Rotating before bounding: the Majorana–Hubbard model on a graph of six sites and seven bonds

The γᵢ are Hermitian, with γᵢγⱼ + γⱼγᵢ = 2δᵢⱼ, and act on 8 states, of both fermion parities. A string is a Hermitian product such as iγ₁γ₂, and squares to 1. Enclose the lowest eigenvalue E₀ of
  (a) H = iγ₁γ₂ + iγ₁γ₃ + 3iγ₂γ₃ + iγ₂γ₄ + iγ₃γ₄ + 3iγ₄γ₅ + 3iγ₄γ₆ + γ₁γ₂γ₃γ₄
  (b) H = iγ₁γ₂ + iγ₁γ₃ + iγ₂γ₃ + 2iγ₂γ₄ + 2iγ₃γ₄ − iγ₄γ₅ − iγ₄γ₆ − 2γ₂γ₃γ₄γ₅

Bounds, including intermediate ones, are rounded outwards (lower ones down, upper ones up). Percentages come from the rounded numbers as printed.

(a) A sum Σ aP of mutually anticommuting strings squares to Σ a², so it is at least −√(Σ a²). Splitting the terms into such groups,
  iγ₁γ₂ + iγ₁γ₃ + 3iγ₂γ₃ ≥ −√(1 + 1 + 9) = −√11
  iγ₂γ₄ + iγ₃γ₄ + 3iγ₄γ₅ + 3iγ₄γ₆ ≥ −√(1 + 1 + 9 + 9) = −2√5
  γ₁γ₂γ₃γ₄ ≥ −1
and E₀ ≥ −1 − 2√5 − √11 ≥ −8.7888.

A unitary U = exp(iθG/2) keeps the spectrum but changes this bound, so G and θ can be chosen to improve it. A string P that anticommutes with G becomes U†PU = cP + i·sPG, where c = cos θ and s = sin θ. G = iγ₂γ₃ with c = 0.6, s = −0.8 sends
  iγ₁γ₂ → (3i/5)γ₁γ₂ + (4i/5)γ₁γ₃, iγ₁γ₃ → (3i/5)γ₁γ₃ − (4i/5)γ₁γ₂, iγ₂γ₄ → (3i/5)γ₂γ₄ + (4i/5)γ₃γ₄, iγ₃γ₄ → (3i/5)γ₃γ₄ − (4i/5)γ₂γ₄
and gives H′ = −(i/5)γ₁γ₂ + (7i/5)γ₁γ₃ + 3iγ₂γ₃ − (i/5)γ₂γ₄ + (7i/5)γ₃γ₄ + 3iγ₄γ₅ + 3iγ₄γ₆ + γ₁γ₂γ₃γ₄.

Grouping again,
  −(i/5)γ₁γ₂ − (i/5)γ₂γ₄ ≥ −0.283
  (7i/5)γ₁γ₃ + 3iγ₂γ₃ + (7i/5)γ₃γ₄ ≥ −3.595
  γ₁γ₂γ₃γ₄ + 3iγ₄γ₅ + 3iγ₄γ₆ ≥ −4.359
so E₀ ≥ −8.237.

For an upper bound, use the original H and start from the uniform mixture with iγ₂γ₃ = iγ₄γ₆ = −1. Apply U in turn for
  G = iγ₅γ₆, c₁ = 21/29, s₁ = −20/29
  G = iγ₁γ₃, c₂ = 24/25, s₂ = 7/25
  G = γ₁γ₂γ₃γ₆, c₃ = 12/13, s₃ = 5/13
  G = iγ₁γ₂, c₄ = 24/25, s₄ = −7/25
Only products of the fixed strings have nonzero means in the starting state, so ⟨iγ₁γ₂⟩ = −s₂ = −7/25, ⟨iγ₁γ₃⟩ = c₂s₄ = −168/625, ⟨iγ₂γ₃⟩ = −c₂c₄ = −576/625, ⟨iγ₂γ₄⟩ = −c₁c₂s₃s₄ = 3528/47125, ⟨iγ₃γ₄⟩ = −c₁s₂s₃ = −147/1885, ⟨iγ₄γ₅⟩ = s₁ = −20/29, ⟨iγ₄γ₆⟩ = −c₁c₃ = −252/377, ⟨γ₁γ₂γ₃γ₄⟩ = −c₁s₃ = −105/377. This gives ⟨H⟩ = −7/25 − 168/625 + 3·(−576/625) + 3528/47125 − 147/1885 + 3·(−20/29) + 3·(−252/377) − 105/377 ≤ −7.6695.

Hence −8.237 ≤ E₀ ≤ −7.6695, a gap of 7.4% of the trial energy's depth below the spectrum's mean (at 0). Numerically (uncertified) E₀ ≈ −7.8136, so the lower bound has 75% of the slack.

(b) Grouping the terms,
  iγ₁γ₂ + iγ₁γ₃ − 2γ₂γ₃γ₄γ₅ ≥ −√(1 + 1 + 4) = −√6
  2iγ₂γ₄ + 2iγ₃γ₄ − iγ₄γ₅ − iγ₄γ₆ ≥ −√(4 + 4 + 1 + 1) = −√10
  iγ₂γ₃ ≥ −1
and E₀ ≥ −1 − √6 − √10 ≥ −6.6118.

G = iγ₂γ₄ with c = 0.96, s = 0.28 sends
  iγ₁γ₂ → (24i/25)γ₁γ₂ − (7i/25)γ₁γ₄, iγ₂γ₃ → (24i/25)γ₂γ₃ + (7i/25)γ₃γ₄, 2iγ₃γ₄ → (48i/25)γ₃γ₄ − (14i/25)γ₂γ₃, −iγ₄γ₅ → −(24i/25)γ₄γ₅ − (7i/25)γ₂γ₅, −iγ₄γ₆ → −(24i/25)γ₄γ₆ − (7i/25)γ₂γ₆
and gives H′ = (24i/25)γ₁γ₂ − (7i/25)γ₁γ₄ + iγ₁γ₃ + (2i/5)γ₂γ₃ + (11i/5)γ₃γ₄ + 2iγ₂γ₄ − (24i/25)γ₄γ₅ − (7i/25)γ₂γ₅ − (24i/25)γ₄γ₆ − (7i/25)γ₂γ₆ − 2γ₂γ₃γ₄γ₅.

Grouping again,
  (24i/25)γ₁γ₂ + iγ₁γ₃ − 2γ₂γ₃γ₄γ₅ ≥ −2.434
  (2i/5)γ₂γ₃ − (7i/25)γ₂γ₅ − (7i/25)γ₂γ₆ ≥ −0.563
  −(7i/25)γ₁γ₄ + 2iγ₂γ₄ + (11i/5)γ₃γ₄ − (24i/25)γ₄γ₅ − (24i/25)γ₄γ₆ ≥ −3.281
so E₀ ≥ −6.278.

For an upper bound, use the original H and start from the uniform mixture with iγ₂γ₄ = iγ₃γ₅ = −1. Apply U in turn for
  G = iγ₂γ₃, c₁ = 21/29, s₁ = 20/29
  G = iγ₂γ₅, c₂ = 21/29, s₂ = 20/29
  G = iγ₁γ₄, c₃ = 40/41, s₃ = 9/41
  G = γ₂γ₃γ₅γ₆, c₄ = 40/41, s₄ = 9/41
Then ⟨iγ₁γ₂⟩ = −c₁c₂s₃c₄ = −158760/1413721, ⟨iγ₁γ₃⟩ = −s₁s₃c₄ = −7200/48749, ⟨iγ₂γ₃⟩ = −c₁s₂ = −420/841, ⟨iγ₂γ₄⟩ = −c₁c₂c₃c₄ = −705600/1413721, ⟨iγ₃γ₄⟩ = −s₁c₃c₄ = −32000/48749, ⟨iγ₄γ₅⟩ = c₁s₂c₃c₄ = 672000/1413721, ⟨iγ₄γ₆⟩ = c₃s₄ = 360/1681, ⟨γ₂γ₃γ₄γ₅⟩ = c₃c₄ = 1600/1681. This gives ⟨H⟩ = −158760/1413721 − 7200/48749 − 420/841 + 2·(−705600/1413721) + 2·(−32000/48749) − 672000/1413721 − 360/1681 − 2·(1600/1681) ≤ −5.6635.

Hence −6.278 ≤ E₀ ≤ −5.6635, a gap of 11% of the trial energy's depth below the spectrum's mean (at 0). Numerically E₀ ≈ −5.9607, so the lower bound has 52% of the slack.